Which orbitals give the best lower bound from a few operators: 8 electrons in 6 orbitals of thionyl imide with its H–N–S–O dihedral at 180°

Thionyl imide (HNOS, SMILES N=S=O), with its H–N–S–O dihedral at 180°. Bond lengths in Å: N–S 1.52; S–O 1.44. We keep 8 electrons in 6 localized RHF/cc-pVDZ orbitals, and freeze the other 24. Filled in the mean field: 1 = σ(N–S), 2 = sp(S), 3 = π(S–O), 4 = π(N–S). Empty: 5 = π*(N–S–O), 6 = σ*(N–S).

Let a_p and b_p remove an up and a down electron from orbital p, and E_pq = a_p†a_q + b_p†b_q. Then H = Σ h_pq E_pq + ½ Σ (pq|rs) (E_pq E_rs − δ_qr E_ps) is defined by these rounded integrals, with h_pq = h_qp and (pq|rs) = (qp|rs) = (rs|pq). Any others are set to zero. That can drop small repulsion integrals. With that and the rounding, this H is only a model of the active space. Energies are in millihartree.
h11 = −4145, h22 = −3371, h33 = −2875, h44 = −3193, h55 = −2880, h66 = −2894, h12 = −209, h16 = −6, h26 = 166, h34 = −111, h35 = 147, h45 = 48
(11|11) = 773, (11|22) = 383, (11|33) = 295, (11|44) = 534, (11|55) = 447, (11|66) = 596, (22|22) = 615, (22|33) = 309, (22|44) = 346, (22|55) = 381, (22|66) = 402, (33|33) = 621, (33|44) = 275, (33|55) = 376, (33|66) = 329, (44|44) = 481, (44|55) = 417, (44|66) = 459, (55|55) = 423, (55|66) = 427, (66|66) = 529
(12|12) = 14, (13|13) = 2, (14|14) = 62, (15|15) = 15, (16|16) = 131, (23|23) = 9, (24|24) = 28, (25|25) = 50, (26|26) = 41, (34|34) = 17, (35|35) = 91, (36|36) = 6, (45|45) = 118, (46|46) = 26, (56|56) = 26
(11|12) = 25, (11|16) = 85, (11|26) = −70, (11|34) = −19, (11|35) = −65, (11|45) = 65, (22|16) = −71, (22|26) = 20, (22|34) = 35, (22|35) = −46, (22|45) = −90, (33|12) = −2, (33|16) = −33, (33|26) = 9, (33|34) = 13, (33|35) = 134, (33|45) = −48, (44|12) = 15, (44|16) = 55, (44|26) = −46, (44|34) = −18, (44|35) = −62, (44|45) = 65, (55|12) = 6, (55|16) = 22, (55|26) = −22, (55|34) = −3, (55|35) = −14, (55|45) = 18, (66|12) = 10, (66|16) = 53, (66|26) = −36, (66|34) = −7, (66|35) = −42, (66|45) = 36
(12|16) = −14, (12|26) = −20, (12|35) = −2, (12|45) = −7, (13|14) = −5, (13|15) = −5, (13|46) = −6, (14|15) = 9, (14|23) = 7, (14|24) = 16, (14|25) = −21, (14|36) = −10, (14|56) = 34, (15|24) = −7, (15|25) = 4, (15|46) = 19, (15|56) = 3, (16|26) = −11, (16|34) = −33, (16|35) = −14, (16|45) = 95, (23|24) = 13, (23|25) = −19, (23|46) = −4, (23|56) = 4, (24|25) = −36, (24|36) = −2, (24|46) = −14, (24|56) = 11, (25|36) = 2, (25|46) = 13, (25|56) = −14, (26|34) = 6, (26|35) = 8, (26|45) = −12, (34|35) = −3, (34|45) = −41, (35|45) = −17, (36|56) = −7, (46|56) = −2

E₀ is the lowest energy of this finite-basis H for 8 electrons with total spin 0. ⟨H⟩ is linear in the moments γ_pq = ⟨E_pq⟩ and Γ(pq|rs) = ⟨E_pq E_rs⟩ − δ_qr γ_ps, the spin-free one- and two-electron reduced density matrices (RDMs). As H is real, we can take the state to be real, with γ_pq = γ_qp and Γ(pq|rs) = Γ(rs|pq) = Γ(qp|sr). Minimizing ⟨H⟩ over all values of the moments that meet a chosen set of necessary conditions is a semidefinite program, and gives a lower bound (the variational 2-RDM method, or bootstrap).

Our operators are the excitations E_pq, the triplet excitations M_pq = √6 b_p†a_q, the singlet pairs S_pq = b_q a_p + b_p a_q, the triplet pairs T_pq = √6 a_q a_p, the hole pairs S† and T†, and c_p = √2 a_p and c†. The square roots only clear fractions. Averaging a state over all directions of its spin leaves γ and Γ unchanged, so we always do so, for trial states too. Then γ and Γ determine the averages of our operators' products. Normal ordering gives
⟨S_pq†S_rs⟩ = Γ(pr|qs) + Γ(ps|qr)
⟨T_pq†T_rs⟩ = Γ(pr|qs) − Γ(ps|qr)
For holes, add 2δ_pq w_rs + 2δ_rs w_pq − δ_ps w_rq − δ_rq w_ps to each Γ(pq|rs), where w = δ − γ.

The N-representability conditions that we impose are:
- Sum rules, two for the number of electrons and one for the total spin: Σ γ_pp = 8, Σ_r Γ(pq|rr) = 7γ_pq and Σ_r Γ(pr|rq) = −2γ_pq.
- Box bounds: 0 ≤ γ_pp ≤ 2, 0 ≤ Γ(pp|qq) ≤ 4, and any other γ is within ±1 and Γ within ±2.
- ⟨A†A⟩ ≥ 0 for each single operator A above.
- The square O†O has ⟨O†O⟩ ≥ 0 for every real combination O of the operators in a chosen basis, so that their moment matrix ⟨A†B⟩ is positive semidefinite. It has a block for each type of operator, and the constant 1 counts as type E. Complete blocks give the P (S, T), Q (S†, T†) and G (E, M) conditions.

This H is small enough to diagonalize, so we do that first. To make a trial state, we take the main kets of the exact lowest state, and optimize and round their amplitudes. This trial state, which we don't normalize, gives an upper bound. In its kets, pq creates the singlet pair a_p†b_q† + a_q†b_p†, and pp creates a_p†b_p†.
ψ = 500|11 22 33 44⟩ − 79|11 22 33 55⟩ − 54|11 22 44 55⟩ − 32|11 22 34 55⟩ − 27|22 33 44 66⟩ − 18|16 22 33 45⟩ − 17|11 33 44 55⟩ − 11|11 22 33 45⟩ − 11|11 22 35 44⟩ − 10|11 33 44 66⟩ − 9|11 22 33 66⟩ + 9|14 22 33 56⟩ + 7|22 33 55 66⟩ + 6|11 26 33 45⟩ − 5|12 33 44 66⟩ − 5|16 22 33 55⟩ − 4|11 25 33 46⟩ + 4|16 22 35 44⟩ − 3|11 26 33 44⟩ − 3|11 26 35 44⟩ + 3|11 33 55 66⟩ − 3|16 22 34 55⟩ + 3|22 44 55 66⟩ + 2|11 26 33 55⟩ + 2|12 33 55 66⟩ + 2|16 22 44 55⟩ + 2|16 33 44 55⟩ + 2|22 34 55 66⟩
Its energy is U ≈ −16433.129, and its correlation energy, counted from its first ket, is 59. The orbitals hold 1.98, 2.00, 1.97, 1.93, 0.10 and 0.02 electrons. By the gap we mean U minus the lower bound, and by a gain or loss a rise or fall of the lower bound. We also solve with complete blocks beforehand, and use that bound and E₀ to judge our progress and decide when to stop.

We start with these operators in the basis:
Complete blocks: E, M, S, T
The bound is then −16453.49.

A complete block is the same condition in any orbitals, but a few operators are not, and nor are the box bounds. We add up to 9 operators in these orbitals, and then start again in delocalized orbitals that span the same space. To set that budget, we made a first run in each set of orbitals, not shown here. Each could go past 9 operators while its gap was still large, but had to stop once it had 21 or more. They added 9 and 9 respectively. We took the smallest number, but at least 9. At each step we look for single operators or small groups that would rule out the current minimizer, and shortlist them, mainly by cheap estimates that use ψ. We try each candidate by solving again, and keep the one that raises the bound most per operator. Those that we show or work through are picked afterwards: the winner, and a sample that favours large gains and violations. Choices are made before rounding, and ties or very near ties are broken arbitrarily. Gains, losses and computed bounds follow from the rounded gaps, so a very small gain or loss shows as zero. Moments, matrix entries, weights and other diagnostics are each rounded from unrounded values, so they can disagree in the last digits, or show as zero when small. Numbers are computed in floating point unless they are called proved. Proved bounds are rounded outwards, and the windows between them come from the printed numbers, as do percentages. By the minimizer we mean the optimal moments, taken near their analytic centre if they aren't unique.

The dual solution is a certificate: it writes ⟨H⟩ as the bound plus nonnegative terms, such as weighted squares. A term's slack is its value in ψ, so the slacks add up to the gap and show where the bound, or ψ, falls short. In a tight certificate, an operator's square can therefore have a large weight only if the operator nearly annihilates ψ. A certificate's split into squares isn't unique, so squares that we quote in different places can come from different splits. If a square averages to −v at the minimizer, forcing it up to zero should raise the bound by about kv²/2, where k is its stiffness. A new operator often gains more than that, since it allows other squares too. One extra solve gives the stiffness of every square: 1/k = gᵀ(∇²Φ)⁻¹g, where g is the gradient of that average with respect to the independent moments, and Φ = −μ Σ log det is the interior-point solver's barrier, summed over the blocks and scalar inequalities, at the central path's point with μ = gap/200.

Step 1. The gap is 20.36. We try 12 candidates, and show 7.
The off-diagonal moments that lower the minimizer's energy most, relative to ψ, are Γ(35|35) = −0.32 (−0.20 in ψ; coefficient 91 in ⟨H⟩, counting every term with this moment), Γ(45|45) = −0.38 (−0.30 in ψ; coefficient 118 in ⟨H⟩) and Γ(33|35) = −0.070 (−0.045 in ψ; coefficient 268 in ⟨H⟩).
add | lowest eigenvector of the enlarged matrix | eigenvalue −v | eigenvector's square in ψ | k | kv²/2 | gain
S22†, S33†, S55† | 0.9 S33† + 0.5 S22† + 0.2 S55† | −0.15 | 0.024 | 230 | 2.6 | 7.03
S22†, S55† | S22† + 0.09 S55† | −0.028 | 0.013 | 3200 | 1.3 | 1.27
S22†, S66† | S22† + 0.07 S66† | −0.019 | 0.014 | 5200 | 0.94 | 0.96
S33†, S44†, S55† | 0.7 S33† + 0.7 S44† + 0.2 S55† | −0.24 | 0.018 | 250 | 7.2 | 8.22
S33†, S55† | S33† + 0.2 S55† | −0.11 | 0.015 | 790 | 4.8 | 5.93
S44†, S55† | S44† + 0.2 S55† | −0.094 | 0.011 | 370 | 1.6 | 2.25
T35†, T45† | 0.7 T45† + 0.7 T35† | −0.027 | 0.0022 | 660 | 0.24 | 0.36
We keep S33† and S55†. To see why S33† and S55† go together, note that S33†|11 22 44 55⟩ = S55†|11 22 33 44⟩. These kets have amplitudes −54 and 500 in ψ, so they cancel in S33† + 0.11 S55†. Its square averages to 0.00018 in ψ, against 0.044 for S33† alone. The new certificate has S55† in the square of S33† + 0.12 S55†, with weight 122, and its cross terms with S55† supply 60 of the coefficient 91 of Γ(35|35) in ⟨H⟩.

Step 2. The gap is 14.43. We try 15 candidates, and show 10.
(a) The minimizer has γ55 = 0.162 (0.10 in ψ), Γ(33|33) = 1.902 (1.96 in ψ), Γ(33|35) = −0.063 (−0.045 in ψ; coefficient 268 in ⟨H⟩), γ33 = 1.937, γ35 = −0.029, Γ(33|55) = 0.200 and Γ(35|53) = −0.098. For O = S35† + 0.7 S33†,
⟨O†O⟩ = [2 − γ33 − γ55 + Γ(33|55) + Γ(35|53)] + 0.49[4 − 4γ33 + 2Γ(33|33)] + 1.4[2Γ(33|35) − 2γ35] = 0.003 + 0.027 − 0.095 = −0.065, against 0.011 in ψ.
Adding S35† would give the enlarged matrix the lowest eigenvalue −0.058, whose eigenvector's square has stiffness 2400, which suggests a gain of 4.0. It gains 4.74.
(b) The minimizer has Γ(25|25) = −0.16 (−0.06 in ψ; coefficient 50 in ⟨H⟩) and Γ(33|33) = 1.90 (1.96 in ψ). For A = S22†, B = S33† and C = S55†,
⟨A†A⟩ = 4 − 4γ22 + 2Γ(22|22) = 0
⟨A†B⟩ = 2Γ(23|23) = −0.001, ⟨B†B⟩ = 4 − 4γ33 + 2Γ(33|33) = 0.06
⟨A†C⟩ = 2Γ(25|25) = −0.31, ⟨B†C⟩ = 2Γ(35|35) = −0.45, ⟨C†C⟩ = 4 − 4γ55 + 2Γ(55|55) = 3.66
So O = A + 0.7B + 0.2C has ⟨O†O⟩ = −0.076, against 0.033 in ψ.
Adding S22† would give eigenvalue −0.054 and stiffness 310, so we expect 0.45. It gains 1.10.
Gains from other candidates: S12† → 0.03; S16† → 0.04; S26† → 0.05; S44† → 2.29; S45† → 1.70; T15† and T25† → 0.28; T16† and T26† → 0.26; T35† and T45† → 0.93.
We keep S35†, which puts a singlet pair into π(S–O) and π*(N–S–O). Since S35† puts an electron into the nearly full π(S–O), it nearly annihilates ψ, and its square averages to only 0.0026 there. The new certificate has S35† in the square of S33† + 0.68 S35† + 0.1 S55†, with weight 126.

Step 3. The gap is 9.69. We try 15 candidates, and show 6.
Slack in each block or other part of the certificate, leaving out any that rounds to zero: single operators 0.4, E 4.9, M 3.3, S 1.0, S† 0.1.
Terms with most slack, taking at most one from each block: the square of E11 + 0.61 E16 + 0.61 E66 − 3.58 + … with weight 219 has 1.9; the square of S66 + 0.37 S55 + 0.09 S22 + 0.09 S44 + … with weight 41 has 1.0.
Off the diagonal, the energy is lowered most by Γ(16|16) = −0.15 (−0.11 in ψ; coefficient 131 in ⟨H⟩), Γ(25|25) = −0.14 (−0.06 in ψ; coefficient 50 in ⟨H⟩), Γ(26|26) = −0.13 (−0.04 in ψ; coefficient 41 in ⟨H⟩) and Γ(45|45) = −0.326 (−0.299 in ψ; coefficient 118 in ⟨H⟩).
add | eigenvector | −v | in ψ | k | kv²/2 | gain
S11†, S22†, S44† | 0.6 S22† + 0.5 S44† + 0.5 S33† + 0.3 S11† + … | −0.11 | 0.012 | 260 | 1.6 | 2.93
S22† | 0.8 S22† + 0.6 S33† + 0.1 S55† + 0.03 S35† | −0.056 | 0.0066 | 500 | 0.78 | 1.41
S22†, S44† | 0.7 S22† + 0.5 S44† + 0.5 S33† + 0.2 S55† + … | −0.092 | 0.0072 | 310 | 1.3 | 2.61
S22†, S44†, S66† | 0.7 S22† + 0.5 S44† + 0.4 S33† + 0.2 S55† + … | −0.11 | 0.010 | 330 | 2.0 | 3.92
S45† | 0.9 S35† + 0.4 S45† − 0.03 S55† + … | −0.0030 | 0.00094 | 8800 | 0.04 | 0.09
T14†, T56† | T14† − 0.04 T56† | −0.0073 | 0.0019 | 8300 | 0.22 | 0.12
We keep S22†, which puts a singlet pair into sp(S). Since S22† puts an electron into the nearly full sp(S), it nearly annihilates ψ, and its square averages to only 0.0061 there. The new certificate has S22† in the square of S22† + 0.59 S33† + 0.15 S35† + 0.12 S55†, with weight 49, and its cross terms with S22† supply 25 of the coefficient 50 of Γ(25|25) in ⟨H⟩.

In tables, O combines the new operators, and perhaps some already in the basis, so that its square has a negative average at the minimizer.

Steps 4 to 7, showing only what we keep:
step | gap | add | O | ⟨O†O⟩ | in ψ | gain
4 | 8.28 | S66† | S22† + 0.07 S66† + 0.06 S55† | −0.017 | 0.013 | 1.28
5 | 7.00 | S44† | S44† + 0.9 S33† + 0.3 S55† | −0.068 | 0.0093 | 1.23
6 | 5.77 | S11† | S11† + 0.8 S33† + 0.1 S55† + 0.1 S66† | −0.051 | 0.0091 | 0.96
7 | 4.81 | S14†, S56† | S14† + 0.1 S56† | −0.011 | 0.0019 | 0.42

With 9 operators added, the bound is −16437.52 and the gap is 4.39.

The sum-of-squares certificate for the conditions that we chose, rounded to rational numbers and verified in exact arithmetic, proves E₀ ≥ −16437.53. These are some of its main squares:
weight | operator | slack
438 | E16 + 0.29 E45 + 0.23 E11 − 0.84 + … | 0.43
140 | S33† + 0.59 S35† + 0.11 S55† + 0.07 S44† + … | 0.04
107 | E45 + 0.35 E11 + 0.34 E44 − 1.31 + … | 0.31

With the trial state, we have proved −16437.53 ≤ E₀ ≤ −16433.12, a window of 4.41, or 7.5% of ψ's correlation energy. Our earlier diagonalization gave E₀ ≈ −16433.51, so the lower bound is off by 4.02 and the upper by 0.39.

Now take delocalized orbitals. In terms of the first set of orbitals χ, they are:
1 = σ(N–S) + sp(S) ≈ 0.91χ1 + 0.42χ2
2 = σ(N–S) − sp(S) ≈ 0.42χ1 − 0.91χ2
3 = π(S–O) + π(N–S) ≈ 0.74χ3 + 0.67χ4
4 = π(S–O) − π(N–S) ≈ 0.67χ3 − 0.74χ4
5 = π*(N–S–O) ≈ χ5
6 = σ*(N–S) ≈ χ6
The integrals are rounded afresh, so E₀ may change a little:
h11 = −4168, h22 = −3349, h33 = −3130, h44 = −2938, h55 = −2880, h66 = −2894, h12 = −160, h16 = 64, h26 = −153, h34 = 168, h35 = 141, h45 = 64
(11|11) = 693, (11|22) = 454, (11|33) = 386, (11|44) = 423, (11|55) = 440, (11|66) = 569, (22|22) = 552, (22|33) = 360, (22|44) = 316, (22|55) = 388, (22|66) = 428, (33|33) = 435, (33|44) = 392, (33|55) = 392, (33|66) = 381, (44|44) = 433, (44|55) = 401, (44|66) = 407, (55|55) = 423, (55|66) = 427, (66|66) = 529
(12|12) = 84, (13|13) = 34, (14|14) = 38, (15|15) = 25, (16|16) = 107, (23|23) = 22, (24|24) = 8, (25|25) = 41, (26|26) = 66, (34|34) = 134, (35|35) = 86, (36|36) = 16, (45|45) = 122, (46|46) = 16, (56|56) = 26
(11|12) = 94, (11|16) = 13, (11|26) = 82, (11|34) = −107, (11|35) = −25, (11|45) = −67, (22|12) = −50, (22|16) = −22, (22|26) = −32, (22|34) = −32, (22|35) = −73, (22|45) = 10, (33|12) = 5, (33|16) = −27, (33|26) = −2, (33|34) = 62, (33|35) = 6, (33|45) = 56, (44|12) = 53, (44|16) = 32, (44|26) = 45, (44|34) = 9, (44|35) = 59, (44|45) = −21, (55|12) = 21, (55|16) = 11, (55|26) = 29, (55|34) = −20, (55|35) = 2, (55|45) = −23, (66|12) = 67, (66|16) = 33, (66|26) = 55, (66|34) = −64, (66|35) = −7, (66|45) = −55
(12|16) = 53, (12|26) = 49, (12|34) = −31, (12|35) = 39, (12|45) = −51, (13|14) = −33, (13|15) = −12, (13|23) = −9, (13|24) = −5, (13|25) = 26, (13|36) = −11, (13|46) = 2, (13|56) = 24, (14|15) = 2, (14|24) = 9, (14|25) = −22, (14|36) = 5, (14|46) = 6, (14|56) = −26, (15|23) = 18, (15|24) = −10, (15|25) = −16, (15|36) = 15, (15|46) = −16, (15|56) = −3, (16|26) = 41, (16|34) = −26, (16|35) = 48, (16|45) = −66, (23|24) = −7, (23|25) = −24, (23|36) = 5, (23|46) = −8, (24|25) = 2, (24|36) = −4, (24|46) = 8, (24|56) = −6, (25|36) = −4, (25|56) = 14, (26|34) = −41, (26|35) = 24, (26|45) = −47, (34|35) = 37, (34|45) = 105, (35|45) = −12, (36|46) = −10, (36|56) = −6, (46|56) = −4

As before, we first diagonalize H, solve with complete blocks, and make a trial state:
ψ = 200|11 22 33 44⟩ − 40|11 22 33 55⟩ − 13|11 22 44 55⟩ − 8|22 33 44 66⟩ − 7|11 22 35 44⟩ − 7|11 33 44 66⟩ + 6|11 26 33 45⟩ − 6|11 33 44 55⟩ + 4|12 33 44 66⟩ + 4|16 22 33 45⟩ − 3|11 22 34 55⟩ − 3|11 26 35 44⟩ − 3|14 22 33 56⟩ − 3|16 22 35 44⟩ − 2|11 22 33 66⟩ − 2|11 22 34 66⟩ − 2|11 22 44 66⟩ − 2|11 26 33 55⟩ + 2|11 33 55 66⟩ − 2|12 33 44 55⟩ + 2|13 22 44 56⟩ − 2|16 22 33 55⟩ − 2|22 33 44 55⟩ + 2|22 33 55 66⟩ + |11 26 33 44⟩ − |11 26 34 55⟩ + |11 26 44 55⟩ − |12 33 55 66⟩ − |16 22 34 55⟩ + |16 22 44 55⟩
Its energy is U ≈ −16432.122, and its correlation energy, counted from its first ket, is 59. The orbitals hold 1.99, 1.99, 1.99, 1.92, 0.10 and 0.02 electrons, each rounded separately.

With the same starting basis, the bound is −16452.60.

Step 1. The gap is 20.48. We try 12 candidates, and show 7.
Off the diagonal, the energy is lowered most by Γ(34|34) = −0.06 (0.02 in ψ; coefficient 134 in ⟨H⟩), Γ(35|35) = −0.24 (−0.12 in ψ; coefficient 86 in ⟨H⟩) and Γ(45|45) = −0.46 (−0.38 in ψ; coefficient 122 in ⟨H⟩).
add | eigenvector | −v | in ψ | k | kv²/2 | gain
S22†, S44†, S55† | 0.7 S22† + 0.7 S44† + 0.2 S55† | −0.10 | 0.019 | 150 | 0.75 | 1.20
S22†, S66† | S22† + 0.08 S66† | −0.024 | 0.011 | 3500 | 1.0 | 0.71
S33†, S44† | 0.9 S33† + 0.4 S44† | −0.019 | 0.081 | 580 | 0.10 | 0.13
S33†, S44†, S55† | 0.7 S33† + 0.7 S44† + 0.2 S55† | −0.24 | 0.018 | 250 | 7.2 | 6.39
S33†, S55† | S33† + 0.1 S55† | −0.028 | 0.018 | 630 | 0.25 | 0.34
T16†, T26† | 0.8 T16† + 0.6 T26† | −0.0091 | 0.0018 | 2100 | 0.09 | 0.28
T16†, T26†, T35† | 0.8 T16† + 0.5 T26† + 0.3 T35† | −0.010 | 0.0009 | 2300 | 0.12 | 0.35
We keep S33†, S44† and S55†. Note that S44†|11 22 33 55⟩ = S55†|11 22 33 44⟩. These kets have amplitudes −40 and 200 in ψ, so they cancel in S44† + 0.2 S55†. Its square averages to 0.0019 in ψ, against 0.15 for S44† alone. The new certificate has S55† in the square of S33† + 0.95 S44† + 0.29 S55†, with weight 29, and its cross terms with S55† supply 32 of the coefficient 122 of Γ(45|45) in ⟨H⟩.

Step 2. The gap is 14.09. We try 14 candidates, and show 8.
Slack by part: single operators 0.4, E 8.4, M 4.2, S 0.9, S† 0.2.
Off the diagonal, the energy is lowered most by Γ(26|26) = −0.15 (−0.07 in ψ; coefficient 66 in ⟨H⟩), Γ(11|34) = 0.046 (0.022 in ψ; coefficient −214 in ⟨H⟩) and Γ(16|16) = −0.13 (−0.08 in ψ; coefficient 107 in ⟨H⟩).
add | eigenvector | −v | in ψ | k | kv²/2 | gain
S11† | 0.7 S11† + 0.6 S44† + 0.3 S33† + 0.2 S55† | −0.057 | 0.0091 | 280 | 0.45 | 0.48
S11†, S22†, S66† | 0.6 S22† + 0.5 S44† + 0.5 S11† + 0.3 S33† + … | −0.14 | 0.015 | 220 | 2.2 | 3.91
S16† | 0.6 S44† + 0.6 S33† + 0.5 S16† + 0.2 S55† | −0.0040 | 0.0046 | 2000 | 0.02 | 0.03
S22† | 0.8 S22† + 0.5 S44† + 0.3 S33† + 0.2 S55† | −0.086 | 0.013 | 260 | 1.0 | 1.67
S34† | 0.7 S34† + 0.6 S44† + 0.4 S33† + 0.1 S55† | −0.020 | 0.0011 | 3600 | 0.72 | 1.33
S35† | 0.9 S35† + 0.4 S44† + 0.06 S55† + 0.03 S33† | −0.0088 | 0.0026 | 2300 | 0.09 | 0.21
S66† | 0.7 S33† + 0.6 S44† + 0.2 S55† + 0.03 S66† | −0.0029 | 0.0033 | 8600 | 0.04 | 0.11
T15†, T25† | 0.8 T25† − 0.7 T15† | −0.017 | 0.0019 | 1400 | 0.20 | 0.34
We keep S22†, which puts a singlet pair into σ(N–S) − sp(S).

Step 3. The gap is 12.42. We try 13 candidates, and show 9.
Terms with most slack: the square of E33 + 0.84 E44 + 0.8 E55 − 4.98 + … with weight 154 has 2.5; the square of S66 + 0.15 S55 + 0.08 S22 + 0.07 S11 + … with weight 59 has 0.9; the square of M15 − 0.88 M25 − 0.57 M46 + 0.53 M36 + … with weight 22 has 0.7.
(a) The minimizer has Γ(33|44) = 3.73 (3.80 in ψ). For A = S34†, B = S44† and C = S55†,
⟨A†A⟩ = 2 − γ33 − γ44 + Γ(33|44) + Γ(34|43) = 0.002
⟨A†B⟩ = −2γ34 + 2Γ(34|44) = −0.030, ⟨B†B⟩ = 4 − 4γ44 + 2Γ(44|44) = 0.190
⟨A†C⟩ = 2Γ(35|45) = 0.052, ⟨B†C⟩ = 2Γ(45|45) = −0.79, ⟨C†C⟩ = 4 − 4γ55 + 2Γ(55|55) = 3.71
So O = A + 0.6B + 0.1C has ⟨O†O⟩ = −0.013, against 0.0002 in ψ.
Adding S34† would give eigenvalue −0.019 and stiffness 3900, so we expect 0.70. It gains 1.16.
(b) The minimizer has γ55 = 0.14 (0.10 in ψ). For A = T15† and B = T25†,
⟨A†A⟩ = 6 − 3γ11 − 3γ55 + Γ(11|55) − Γ(15|51) = 0.012
⟨A†B⟩ = −3γ12 + Γ(12|55) − Γ(15|52) = 0.032, ⟨B†B⟩ = 6 − 3γ22 − 3γ55 + Γ(22|55) − Γ(25|52) = 0.022
So O = A − 0.9B has ⟨O†O⟩ = −0.028, against 0.0047 in ψ.
Adding T15† and T25† would give eigenvalue −0.016 and stiffness 1500, so we expect 0.19. They gain 0.21.
(c) The minimizer has Γ(44|44) = 1.880 (1.908 in ψ) and Γ(15|25) = 0.06 (0.02 in ψ; coefficient −32 in ⟨H⟩). For A = S12†, B = S44† and C = S55†,
⟨A†A⟩ = 2 − γ11 − γ22 + Γ(11|22) + Γ(12|21) = 0.010
⟨A†B⟩ = 2Γ(14|24) = 0.012, ⟨B†B⟩ = 4 − 4γ44 + 2Γ(44|44) = 0.190
⟨A†C⟩ = 2Γ(15|25) = 0.11, ⟨B†C⟩ = 2Γ(45|45) = −0.79, ⟨C†C⟩ = 4 − 4γ55 + 2Γ(55|55) = 3.71
So O = A − 0.8B − 0.2C has ⟨O†O⟩ = −0.036, against 0.0050 in ψ.
Adding S12† would give eigenvalue −0.036 and stiffness 700, so we expect 0.45. It gains 0.78.
Gains from other candidates: S11† → 0.35; S11†, S12† and S66† → 3.00; S11† and S66† → 2.24; S26† → 0.08; S66† → 1.25; T15†, T25† and T36† → 0.28.
We keep S66†, which puts a singlet pair into σ*(N–S). Note that S22†|11 33 44 66⟩ = S66†|11 22 33 44⟩. These kets have amplitudes −7 and 200 in ψ, so they cancel in S22† + 0.035 S66†. Its square averages to 0.0035 in ψ, against 0.0084 for S22† alone. The new certificate has S66† in the square of S22† + 0.37 S33† + 0.34 S44† + 0.07 S66† + …, with weight 58, and its cross terms with S66† supply 17 of the coefficient 66 of Γ(26|26) in ⟨H⟩.

Steps 4 to 7, showing only what we keep:
step | gap | add | O | ⟨O†O⟩ | in ψ | gain
4 | 11.17 | S34† | S34† + 0.8 S44† + 0.6 S33† + 0.2 S55† | −0.035 | 0.0011 | 1.19
5 | 9.98 | S45† | S45† + 0.8 S34† + 0.7 S33† | −0.075 | 0.011 | 1.88
6 | 8.10 | S35† | S35† + 0.5 S45† + 0.2 S44† | −0.011 | 0.0004 | 1.21
7 | 6.89 | S11† | S11† + S44† + 0.2 S55† | −0.063 | 0.011 | 1.05

With 9 operators added, the bound is −16437.96 and the gap is 5.84.

The sum-of-squares certificate for the conditions that we chose, rounded to rational numbers and verified in exact arithmetic, proves E₀ ≥ −16437.97. These are some of its main squares:
weight | operator | slack
367 | E16 + 0.28 E26 + 0.23 E35 + 0.83 + … | 0.5
160 | E26 − 0.43 E33 − 0.42 E22 + 2.19 + … | 0.5
65 | E12 − 0.76 E33 − 0.74 E55 + 4.21 + … | 0.4

With the trial state, we have proved −16437.97 ≤ E₀ ≤ −16432.12, a window of 5.85, or 10% of ψ's correlation energy. Our earlier diagonalization gave E₀ ≈ −16432.65, so the lower bound is off by 5.32 and the upper by 0.53.

Each set of orbitals has its own trial state, and complete blocks would leave them gaps of 2.684 and 2.897. So to compare them, we give how far each gap is above that:
operators added, at most | localized orbitals | delocalized orbitals
0 | 17.68 | 17.58
2 | 11.75 | 17.58
4 | 5.60 | 9.52
5 | 4.32 | 8.27
7 | 2.13 | 5.20
9 | 1.71 | 2.94